A particle in an undecomino

· A B · ·
· C D E ·
F G H I J
· · K · ·

A to K are unit squares. Bound the lowest eigenvalue λ of the continuum −∇² in the lettered region, with ψ = 0 on its walls. Where is the coarse lower bound's slack?

Bounds are rounded outwards (lower ones down, upper ones up). Gaps come from the printed bounds.

Enlarging the region lowers λ, so the enclosing 5×4 box gives λ ≥ π²(1/25 + 1/16) ≥ 1.011. Rounding it into a disc of the same area 11 also lowers it (Faber–Krahn), so λ ≥ 2.4048²π/11 ≥ 1.651. Along a wall-to-wall chord of length ℓ, the kinetic energy is at least π²/ℓ² per unit probability. Summed over the axis-parallel chords through a point, 1/ℓ² is 1/25 + 1/16 = 41/400 in H; 1/25 + 1/9 = 34/225 in G; 1/16 + 1/9 = 25/144 in D; 1/9 + 1/9 = 2/9 in C; 1/25 + 1/4 = 29/100 in I; 1/16 + 1/4 = 5/16 in B; and no less in A, E, F, J and K. So λ ≥ 41π²/400 ≥ 1.011.

The inscribed 2×3 rectangle ABCDGH gives λ ≤ 13π²/36 ≤ 3.565. A better trial state mixes the normalized ground states of four rectangles, each extended by zero: u₁ on ABCDGH (2×3, level 3.565), u₂ on CDEGHI (3×2, level 3.565), u₃ on FGHIJ (5×1, level 10.27) and u₄ on BDHK (1×4, level 10.49). Where they overlap, (∫uᵢuⱼ, ∫∇uᵢ·∇uⱼ) is (0.656, 1.44) for u₁u₂; (0.264, 0.394) for u₁u₃; (0.534, 1.65) for u₁u₄; (0.543, 1.56) for u₂u₃; (0.607, 1.05) for u₂u₄; (0.326, 0.331) for u₃u₄. These are rounded to the safe side, and ψ = 9u₁ + 10u₂ + u₃ + u₄ has ∫ψ² ≥ 339.096 and ∫|∇ψ|² ≤ 1014.879, so λ ≤ 2.993.

Hersch's method gives each shared edge its own number p, and adds p∫ψ² over that edge to the energy on one side and −p∫ψ² on the other, which changes nothing in total. Each square then separates into intervals with these Robin coefficients at their ends (∞ at walls), and λ is at least the lowest square's level. The table gives each interval's two coefficients and its ground state, with rounded constants and coordinates measured within the square, and adds up the exact levels, each rounded down.

square | x ends: ground state | y ends: ground state | level ≥
A | (∞, −0.42): sin(1.25x) | (−0.72, ∞): sin(0.891(1−y)) | 1.551 + 0.794 = 2.345
B | (0.42, ∞): sin(1.80(1−x)) | (−1.28, ∞): sinh(0.943(1−y)) | 3.240 − 0.889 = 2.351
C | (∞, −0.37): sin(1.29x) | (0.08, 0.72): cos(0.819y − 0.097) | 1.668 + 0.670 = 2.338
D | (0.37, 1): cos(1.08x − 0.33) | (0.24, 1.28): cos(1.09y − 0.22) | 1.162 + 1.177 = 2.339
E | (−1, ∞): (1−x) | (−0.05, ∞): sin(1.54(1−y)) | 2.366
F | (∞, −2.76): sinh(2.74x) | (∞, ∞): sin(πy) | −7.491 + 9.869 = 2.378
G | (2.76, −0.71): sin(0.232x + 0.084) | (∞, −0.08): sin(1.52y) | 0.053 + 2.304 = 2.357
H | (0.71, 0.83): cos(1.17x − 0.55) | (2.76, −0.24): sin(0.989y + 0.34) | 1.359 + 0.977 = 2.336
I | (−0.83, 2.76): sinh(0.470(1−x) + 0.17) | (∞, 0.05): sin(1.60y) | −0.221 + 2.566 = 2.345
J | (−2.76, ∞): sinh(2.74(1−x)) | (∞, ∞): sin(πy) | −7.491 + 9.869 = 2.378
K | (∞, ∞): sin(πx) | (∞, −2.76): sinh(2.74y) | 9.869 − 7.491 = 2.378

Hence λ ≥ 2.336, set by H. Subdividing tightens this. Each row below uses the optimal p on its grid for the lower bound, and Rayleigh–Ritz with piecewise biquadratic functions for the upper one. Graded parts grow as 1:3:5:… from both ends.

parts per side | numbers p | functions | lower | upper | gap/upper | time
1 | 13 | 27 | 2.344 | 2.570 | 8.8% | 6 ms
2 equal | 70 | 141 | 2.409 | 2.541 | 5.2% | 20 ms
4 equal | 316 | 633 | 2.465 | 2.530 | 2.6% | 40 ms
8 equal | 1336 | 2673 | 2.496 | 2.525 | 1.1% | 0.1 s
8 graded | 1336 | 2673 | 2.508 | 2.523 | 0.59% | 0.1 s
16 graded | 5488 | 10977 | 2.5176 | 2.5217 | 0.16% | 0.7 s

The certificate's 2.336 closes 79% of the gap between Faber–Krahn's 1.651 and the upper bound 2.5217.

With undivided squares, the best p makes all 11 levels equal, and their Lagrange multipliers act as probabilities. On the best trial state the 11 inequalities have a total slack of 2.5217 − 2.344 ≈ 0.18. The shares, uncertified, are:

square | multiplier | trial probability | slack
D | 32.6% | 33.3% | 37.3%
H | 21.8% | 22.0% | 25.6%
C | 14.4% | 15.6% | 1.4%
G | 8.0% | 8.3% | 10.9%
E | 6.7% | 6.0% | 6.8%
I | 6.9% | 5.9% | 7.5%
B | 4.9% | 4.7% | 5.4%
A | 3.5% | 3.5% | 0.4%
K | 0.8% | 0.5% | 2.5%
F | 0.2% | 0.1% | 1.4%
J | 0.2% | 0.1% | 0.8%